Weighted cluster bounds for the Hubbard model on the kagome lattice at n = 4/9

Spin-½ electrons move on an infinite two-dimensional lattice with sites A, B and C in each cell. Each cell's bonds, with the far end's cell offset in brackets, are A–B, A–C, B–C, B–A(1,0), C–A(0,1), B–C(1,−1). Each site has four bonds.

  H = −Σ_bonds t T_ij + Σ_sites U d_i,

with T_ij = Σ_σ (c†_iσ c_jσ + h.c.), n_i = n_i↑ + n_i↓ and d_i = n_i↑ n_i↓. Here t = 1 and U = 1. There are n = 4/9 electrons per site, or 4/3 per cell, and e is the ground-state energy per site. How well do clusters of 2 to 9 sites, and stars, bound e from below?

Bounds are rounded outwards (lower ones down, upper ones up), and levels are rounded down unless marked “about”. Unless stated otherwise, gaps and percentages come from the printed numbers.

Single bonds. Sharing each site's terms equally among its bonds writes H as a sum of two-site operators h.
  6 per cell: h = −T_12 + 0.25(d_1 + d_2). Its covalent and even ionic singlets form [[0, −2], [−2, 0.25]]. With N = 0 to 4 electrons the lowest levels are 0, −1, 0.125 − 0.125√257 ≥ −1.8790, −0.75 and 0.5.
A bond holds N = 8/9 on average, and the cheapest mixture has N = 0 and 1, with weights 1/9 and 8/9, so e ≥ 2 × [1/9 × (0) + 8/9 × (−1)] ≥ −1.7778.

Stars. Give each site its own terms, with μ = −1, and half of each of its bonds. Its neighbours then enter through a single orbital 2, with hopping ½√(Σt²).
  Σt² = 4 × 1², so h = −T_12 + d_1 + n_1, with lowest levels 0, 0.5 − 0.5√5 ≥ −0.6181, −1.1775, 2 − √2 ≥ 0.5857 and 3 for N = 0 to 4.
So e ≥ [3 × (−1.1775) − 1 × 4/3]/3 ≥ −1.6220.

Upper bounds come from trial states. Uncorrelated sites, filled at random so as to minimize just the on-site terms, have energy 0. A Hartree–Fock state with no appreciable local spins and about equal densities on all sites gives e ≤ −1.2666. Separate strips holding 8/9 of the bonds, in matrix-product states of bond dimension 50, give e ≤ −1.1761. A gap is the distance from a lower bound to −1.2666, relative to the energy 1.2666 gained over the uncorrelated sites.

Anderson's clusters. Averaging a ground state over the lattice's symmetries keeps its energy and gives equivalent terms equal means. All sites are equivalent. So if a cluster operator h has the same total coefficient, for each type of term, as one cell of H − μ Σ n_i, then 3e − (4/3)μ = ⟨h⟩, which is at least the lowest level λ of h over all sectors of particle number and Sᶻ. Each bound has its own best μ, and a cluster's means refer to a mixture of the lowest states of h with the right density. The table gives the lower bound on e when each total is shared equally, and when the shares are optimized. Sites are named by position, so B10 is site B of cell (1,0).
row | sites | shape | bonds | largest sector | equal weights | optimized | gap | seconds
(a) | A00 B00 C00 | triangle | 3 | 9 | −1.7428 | −1.7428 | 38% | <0.1
(b) | A00 B00 C00 A01 | triangle, one dangling site | 4 | 36 | −1.8749 | −1.7326 | 37% | 0.1
(c) | A01 B01 C01 C10 A11 | two triangles | 6 | 100 | −1.7306 | −1.6177 | 28% | 0.2
(d) | A01 B01 C01 A02 C10 A11 | two triangles, one dangling site | 7 | 400 | −1.6871 | −1.5277 | 21% | 0.7
(e) | A01 B01 C01 A10 B10 C10 A11 | three triangles | 9 | 1225 | −1.6323 | −1.4564 | 15% | 2
(f) | A01 B01 C01 A02 B02 C10 A11 C11 | two triangles, 6-ring | 10 | 4900 | −1.4960 | −1.4235 | 12% | 13
(g) | A01 B01 C01 A02 C10 A11 B11 C11 | three triangles, one dangling site | 10 | 4900 | −1.6627 | −1.4512 | 15% | 20
(h) | A01 B01 C01 A10 B10 C10 A11 B11 C11 | four triangles | 12 | 15876 | −1.5411 | −1.3818 | 9.1% | 39
With equal weights (b), (g) and (h) each lose to some smaller cluster. Optimized, (e) with 7 sites beats every equal-weight row.

Number the sites as listed, from 1. Row (b) has bonds 12 13 23 34. Its optimized weights, at μ = −3.76, round to
  h = −0.39 T_12 − 3.73(T_13 + T_23)/2 − 1.88 T_34 + 1.02(d_1 + d_2)/2 + 1.61 d_3 + 0.37 d_4 + 4.25(n_1 + n_2)/2 + 5.25 n_3 + 1.78 n_4.
With 0, 1, 2, … electrons the lowest levels are about 0.00, −0.182, −0.185, 1.68, 3.74, 6.47, 9.46, 17.04, 25.56. The proved minimum gives e ≥ [−0.1853 − 3.76 × 4/3]/3 ≥ −1.7329. A separate certificate, not shown, has less rounded coefficients, and its own minimum over all particle numbers gives −1.7326.

Row (c) has bonds 12 13 23 24 25 45. Its optimized weights, at μ = −1.14, round to
  h = −5.99(T_12 + T_23 + T_24 + T_25)/4 − 0.01(T_13 + T_45)/2 + 1.09(d_1 + d_3 + d_4 + d_5)/4 + 1.91 d_2 − 0.19(n_1 + n_3 + n_4 + n_5)/4 + 3.61 n_2.
The levels are about 0.00, −1.73, −3.332, −3.336, −3.336, −3.310, −3.11, −2.89, −2.68, 2.97, 9.84. The proved minimum gives e ≥ [−3.3361 − 1.14 × 4/3]/3 = −1.6187. A separate certificate with less rounded coefficients gives −1.6177.

Row (d) has bonds 12 13 23 25 26 34 56. Its optimized weights, at μ = −1.72, round to
  h = −0.71 T_12 − 0.22 T_13 − 1.81 T_23 − 2.27(T_25 + T_26)/2 − 1.13 T_34 + 0.14 T_56 + 0.2 d_1 + 1.72 d_2 + 0.93 d_3 − 0.04 d_4 + 0.19(d_5 + d_6)/2 − 0.12 n_1 + 2.83 n_2 + 1.66 n_3 + 0.54 n_4 + 0.25(n_5 + n_6)/2.
The levels are about 0.00, −1.21, −2.288, −2.291, −2.293, −2.290, −2.266, −2.20, −2.06, −0.14, 1.98, 7.25, 13.32. The proved minimum gives e ≥ [−2.2933 − 1.72 × 4/3]/3 ≥ −1.5289. A separate certificate with less rounded coefficients gives −1.5277.

Row (e) has bonds 12 13 23 26 27 45 46 56 67. In its certificate, at μ = −1.78, h is the sum over rows of the coefficient times the average of the operators.
operators | equal share | mean at equal shares (uncertified) | optimized coefficient, rounded
T_ij, total −6:
  T_12, T_23, T_46, T_56 | 4/9 | 0.91 | −3.73
  T_13, T_45 | 2/9 | 0.78 | 0.39
  T_26 | 1/9 | 0.83 | −1.86
  T_27, T_67 | 2/9 | 0.77 | −0.8
d_i, total 3:
  d_1, d_3, d_4, d_5 | 4/7 | 0.02 | 0
  d_2, d_6 | 2/7 | 0.09 | 2.82
  d_7 | 1/7 | 0.02 | 0.18
n_i, total 5.34:
  n_1, n_3, n_4, n_5 | 4/7 | 0.39 | 0.77
  n_2, n_6 | 2/7 | 0.64 | 4.69
  n_7 | 1/7 | 0.28 | −0.12
The levels are about 0.00, −1.06, −1.994, −1.997, −2.000, −2.002, −2.005, −2.007, −2.008, −2.004, −1.89, 0.13, 2.39, 7.75, 13.68. The proved minimum gives e ≥ [−2.0078 − 1.78 × 4/3]/3 ≥ −1.4604. A separate certificate with less rounded coefficients gives −1.4564. Equal weights let ⟨n_2⟩ exceed ⟨n_7⟩ by 0.36, and the optimum brings both to about 0.44.

Reweighting (e) gains 0.1759, or 48% of its gap at equal weights. By the unrounded bounds of separate runs, reweighting only n_i gives 34% of that gain, only d_i gives 22% and only T_ij gives 9%. Reweighting all but n_i gives 27%, all but d_i gives 95% and all but T_ij gives 35%.

The gap 0.1898 of (e) splits among the terms of H by the difference of their uncertified means:
term | coefficient per site | mean in the bound | in the best trial state | part of the gap
T_ij | −2 | 0.748 | 0.658 | 0.180
d_i | 1 | 0.039 | 0.049 | 0.010

Result: −1.3818 ≤ e ≤ −1.2666, a gap of 9.1%. The lower bound comes from row (h), by a separate certificate that is not shown.